Bounds from concavity in the attractive Hubbard model on the sawtooth chain at n = 1/2

Spin-½ electrons move on an infinite one-dimensional lattice with sites A and B in each cell. Each cell's bonds, with the far end's cell offset in brackets, are of two types:
  α (base): A–A(1), with t = 1
  β (teeth): A–B, B–A(1), with t = 2
Coordination numbers are 4 for A, and 2 for B.

  H = −Σ_bonds t T_ij + Σ_sites U d_i,

with T_ij = Σ_σ (c†_iσ c_jσ + h.c.), n_i = n_i↑ + n_i↓ and d_i = n_i↑ n_i↓. Here U = −4. There are n = 1/2 electrons per site, or 1 per cell, and e is the ground-state energy per site. Let x = 2 be the hopping on the β bonds. What do energy bounds at other values of x prove about w = ⟨∂H/∂x⟩ per site, in any ground state at x = 2?

Bounds on e and w are rounded outwards (lower ones down, upper ones up). Gaps come from the printed numbers.

Here w = −⟨T_ij on β bonds⟩, averaged over equivalent terms. The ground state at x = 2 is a trial state at any other x, so e(x) ≤ e(2) + (x − 2)w. A lower bound at a larger x therefore limits w from below, and one at a smaller x from above.

Lower bounds come from Anderson's argument. In a symmetry-averaged state equivalent terms have equal means, so one cell of H − μ Σ n_i has the same mean as any cluster operator h with the same total coefficient for each type of term. That mean is at least the lowest level of h over all particle numbers. The coefficients are optimized on the sites A0 B0 A1 B1, and then on A0 B0 A1 B1 A2 B2 A3, there with T_ij and S_i·S_j allowed on further pairs (S_i the spin at i), in 1 s a point. Sites are named by position, so B1 is site B of cell 1. Upper bounds are from matrix-product states of bond dimension up to 56. The gap between the two is given relative to the energy that the upper bound gains over uncorrelated sites, filled at random so as to minimize just the on-site terms.

At x = 2, with sites numbered from 1 as listed, the coefficients on four sites, at μ = −3.47, round to
  h = −T_13 − 0.56 T_12 − 2 T_23 − 1.44 T_34 − 0.49 d_1 − 3.51 d_3 − 2.84 d_2 − 1.16 d_4 + 0.15 n_1 + 3.32 n_3 + 2.68 n_2 + 0.79 n_4.
With 0, 1, 2, … electrons the lowest levels are about 0.00, −0.88, −2.314, −2.09, −2.312, −0.96, −0.40, 3.56, 5.88. The proved minimum gives e ≥ [−2.3136 − 3.47]/2 ≥ −2.892.

At x = 4, the coefficients on four sites, at μ = −5.92, round to
  h = −T_13 − 1.33 T_12 − 4 T_23 − 2.67 T_34 − 0.37 d_1 − 3.63 d_3 − 3 d_2 − d_4 + 0.14 n_1 + 5.78 n_3 + 4.72 n_2 + 1.2 n_4.
The levels are about 0.00, −1.60, −3.721, −3.51, −3.62, −1.04, 0.87, 9.11, 15.68. The proved minimum gives e ≥ [−3.7212 − 5.92]/2 ≥ −4.821.

The table's other lower bounds, including all those on 7 sites, come from separate certificates that are not shown. Unless stated otherwise, what follows uses the better lower bound in each row.
x | lower bound, 4 sites | lower bound, 7 sites | upper bound | uncorrelated sites | gap
0 | −1.619 | −1.341 | – | – | –
0.5 | −1.726 | −1.449 | – | – | –
1 | −2.029 | −1.751 | −1.686 | −1.000 | 9.5%
1.5 | −2.439 | −2.143 | – | – | –
2 | −2.892 | −2.568 | −2.480 | −1.000 | 5.9%
3 | −3.845 | −3.454 | – | – | –
4 | −4.821 | −4.359 | −4.224 | −1.000 | 4.2%
6 | −6.797 | −6.187 | – | – | –
8 | −8.786 | −8.025 | – | – | –

The chords from x = 2 are:
  to 0: w ≤ (−2.480 + 1.341)/2 ≤ −0.569
  to 0.5: w ≤ (−2.480 + 1.449)/1.5 ≤ −0.687
  to 1: w ≤ (−2.480 + 1.751) ≤ −0.729
  to 1.5: w ≤ (−2.480 + 2.143)/0.5 ≤ −0.674
  to 3: w ≥ (−3.454 + 2.480) ≥ −0.974
  to 4: w ≥ (−4.359 + 2.480)/2 ≥ −0.940
  to 6: w ≥ (−6.187 + 2.480)/4 ≥ −0.927
  to 8: w ≥ (−8.025 + 2.480)/6 ≥ −0.925
So −0.925 ≤ w ≤ −0.729, from x = 8 and 1. The trial state has −0.844 (uncertified). With four sites the range is −1.051 to −0.502. The short chord to 3 is not the best, and over so small a step the gap 0.088 amounts to 0.088 in w.

At x = 1 the best chords go to 2 and 0.5: w ≥ (−2.568 + 1.686) ≥ −0.882 and w ≤ (−1.686 + 1.449)/0.5 ≤ −0.474, against −0.705 in the trial state.
At x = 4 the best chords go to 8 and 1.5: w ≥ (−8.025 + 4.224)/4 ≥ −0.951 and w ≤ (−4.224 + 2.143)/2.5 ≤ −0.832, against −0.886 in the trial state.
These two ranges overlap, so they do not prove that w changes at all. Concavity also fills in the table: e(2.5) is at least the average of −2.568 and −3.454, so at least −3.011, and at most −2.480 + 0.5 × (−0.729) ≤ −2.844.